Lower bounds from smaller clusters, for charges (+2, +2, −2, −1, −1) of masses (∞, 3, 2, 1, 1)

Five point charges move in continuous three-dimensional space, with H = Σ pᵢ²/2mᵢ + Σᵢ<ⱼ qᵢqⱼ/rᵢⱼ and ħ = 1. Particles 1 to 5 have charges +2, +2, −2, −1, −1 and masses ∞, 3, 2, 1, 1. E is the bottom of the spectrum, with identical particles symmetric in space. Labels such as 13 name groups of particles. Bound E by splitting H.

Bounds are rounded outwards (lower ones down, upper ones up). Gaps, and percentages of them, come from the printed numbers.

If H is split into pieces, E is at least the sum of their ground energies. An attraction −g/r with kinetic energy νk²/2, where the momentum k is conjugate to the separation, has the ground energy −g²/(2ν). An isolated pair has ν = 1/mᵢ + 1/mⱼ:
attracting pairs | g | ν | energy alone
13 | 4 | 0.5 | −16
14, 15 | 2 | 1 | −2
23 | 4 | 5/6 | −9.6
24, 25 | 2 | 4/3 | −1.5

Drop the repulsions (12, 34, 35, 45) and divide each particle's kinetic energy equally among its attractions. Rounded down, the pairs get ν₁₃ = 0.25; ν₁₄ = ν₁₅ = 0.5; ν₂₃ = 0.3611; ν₂₄ = ν₂₅ = 11/18, so E ≥ −½[16/0.25 + 2 × 4/0.5 + 16/0.3611 + 2 × 4/(11/18)] ≥ −68.700. Better, particle 2 gives all to 23; 3 gives 0.83 to 13 and 0.17 to 23; 4 gives 0.5 to 14 and 0.5 to 24; 5 gives 0.5 to 15 and 0.5 to 25. Then ν₁₃ = 0.415; ν₁₄ = ν₁₅ = ν₂₄ = ν₂₅ = 0.5; ν₂₃ = 0.4183, and E ≥ −½[16/0.415 + 4 × 4/0.5 + 16/0.4183] ≥ −54.403.

Any combination Σcₙpₙ with cⱼ − cᵢ = 1 (and c₁ = 0) is conjugate to the separation of i and j. A semidefinite program picks
k₁₃ = 0.306p₂ + p₃ + 0.075p₄ + 0.075p₅, ν₁₃ = 0.426
k₁₄ = 0.043p₂ + 0.011p₃ + p₄ + 0.014p₅, ν₁₄ = 0.565
k₁₅ = 0.043p₂ + 0.011p₃ + 0.014p₄ + p₅, ν₁₅ = 0.565
k₂₃ = −0.654p₂ + 0.346p₃ − 0.115p₄ − 0.115p₅, ν₂₃ = 0.604
k₂₄ = −0.163p₂ − 0.029p₃ + 0.837p₄ − 0.026p₅, ν₂₄ = 0.604
k₂₅ = −0.163p₂ − 0.029p₃ − 0.026p₄ + 0.837p₅, ν₂₅ = 0.604
To three decimals, Σνk² is 0.332p₂² + 0.499p₃² + 0.999p₄² + 0.999p₅², and twice the kinetic energy is 0.333p₂² + 0.5p₃² + p₄² + p₅². Unrounded, the latter minus the former is positive semidefinite. So E ≥ −½[16/0.426 + 2 × 4/0.565 + 16/0.604 + 2 × 4/0.604] ≥ −45.727.

A triple can also keep part of a repulsion. Each takes a positive part of the kinetic form, which fixes its three ν (rounded here, with their shares of the isolated values; the rest of each is spent in triples that lack that pair). Its energy is at least inf (hφ)/φ for its Hamiltonian h and any φ > 0 (Barta). Here log φ is a polynomial of 255 terms in compactified distances, and Bernstein expansions verify the infimum. With optimized shares:
134 (and likewise 135): potential −0.76/r₁₃ − 1.78/r₁₄ + 1.52/r₃₄, with ν₁₃ = 0.09168 (18%), ν₁₄ = 0.48743 (49%), ν₃₄ = 0.41693 (28%). Its pair 14 alone would have −3.250, and the triple is above −3.2792.
234 (and likewise 235): potential −0.28/r₂₃ − 0.68/r₂₄ + 0.48/r₃₄, with ν₂₃ = 0.07344 (8.8%), ν₂₄ = 0.32650 (24%), ν₃₄ = 0.09940 (6.6%). Its pair 24 alone would have −0.7081, and the triple is above −0.7180.
245: potential −0.98/r₂₄ − 0.98/r₂₅ + 1/r₄₅, with ν₂₄ = 0.4053 (30%), ν₂₅ = 0.4053 (30%), ν₄₅ = 0.2833 (14%). Its pair 24 alone would have −1.185, and the triple is above −1.2436.
123: potential −2.48/r₁₃ − 3.44/r₂₃ + 3.6/r₁₂, with ν₁₃ = 0.3156 (63%), ν₂₃ = 0.6072 (73%), ν₁₂ = 0.0759 (23%). Its pair 13 alone would have −9.744, and the triple is above −9.8349.
124 (and likewise 125): potential −0.22/r₁₄ − 0.34/r₂₄ + 0.2/r₁₂, with ν₁₄ = 0.1601 (16%), ν₂₄ = 0.2011 (15%), ν₁₂ = 0.0023 (0.69%). Its pair 24 alone would have −0.2874, and the triple is above −0.3357.
No attraction goes to 145. So E ≥ −2 × 3.2792 − 2 × 0.7180 − 1.2436 − 9.8349 − 2 × 0.3357 ≥ −19.745.

From above, 300 correlated Gaussians give E ≤ −18.170, in ball arithmetic. Relative to that energy:
pieces | E ≥ | gap | seconds
pairs, equal shares | −68.700 | 278% | –
pairs, tuned shares | −54.403 | 199% | –
pairs, mixed momenta | −45.727 | 152% | 0.05
triples | −19.745 | 8.7% | 130
Thus −19.745 ≤ E ≤ −18.170, from the row for triples. Triples close 94% of the gap that pairs leave.

The rest is uncertified. The triples' own trial energies add up to −19.558, so up to about 12% of their gap comes from bounding them, and the rest from the splitting. With the repulsions dropped, the best triples would give about −44.2. In the Gaussian state the repulsion is 1.87 (12), 1.61 (34, 35) and 0.738 (45), or 15% of the pairs' gap of 27.557. Each triple's mean in that state exceeds its bound. The last column is the loss, relative to |E|, of the best splitting without that triple and its copies.
triple | mean | excess, over all copies | loss without it
134 (×2) | −2.9466 | 0.6652 | 18%
234 (×2) | −0.5149 | 0.4062 | 5.0%
245 | −1.0730 | 0.1706 | 4.6%
123 | −9.6533 | 0.1816 | 70%
124 (×2) | −0.2606 | 0.1502 | 1.9%

The relaxations' optimal ⟨1/r⟩, beside the Gaussian state's:
pairs | coupling | pairs' optimum | triples' optimum | Gaussians
12 | +4 | dropped | 1.1 | 0.467
13 | −4 | 9.39 | 6.4 | 7.97
14, 15 | −2 | 3.54 | 1.4 | 0.407
23 | −4 | 6.62 | 2.2 | 0.487
24, 25 | −2 | 3.31 | 1.6 | 1.27
34, 35 | +2 | dropped | 0.63 | 0.402
45 | +1 | dropped | 0.75 | 0.738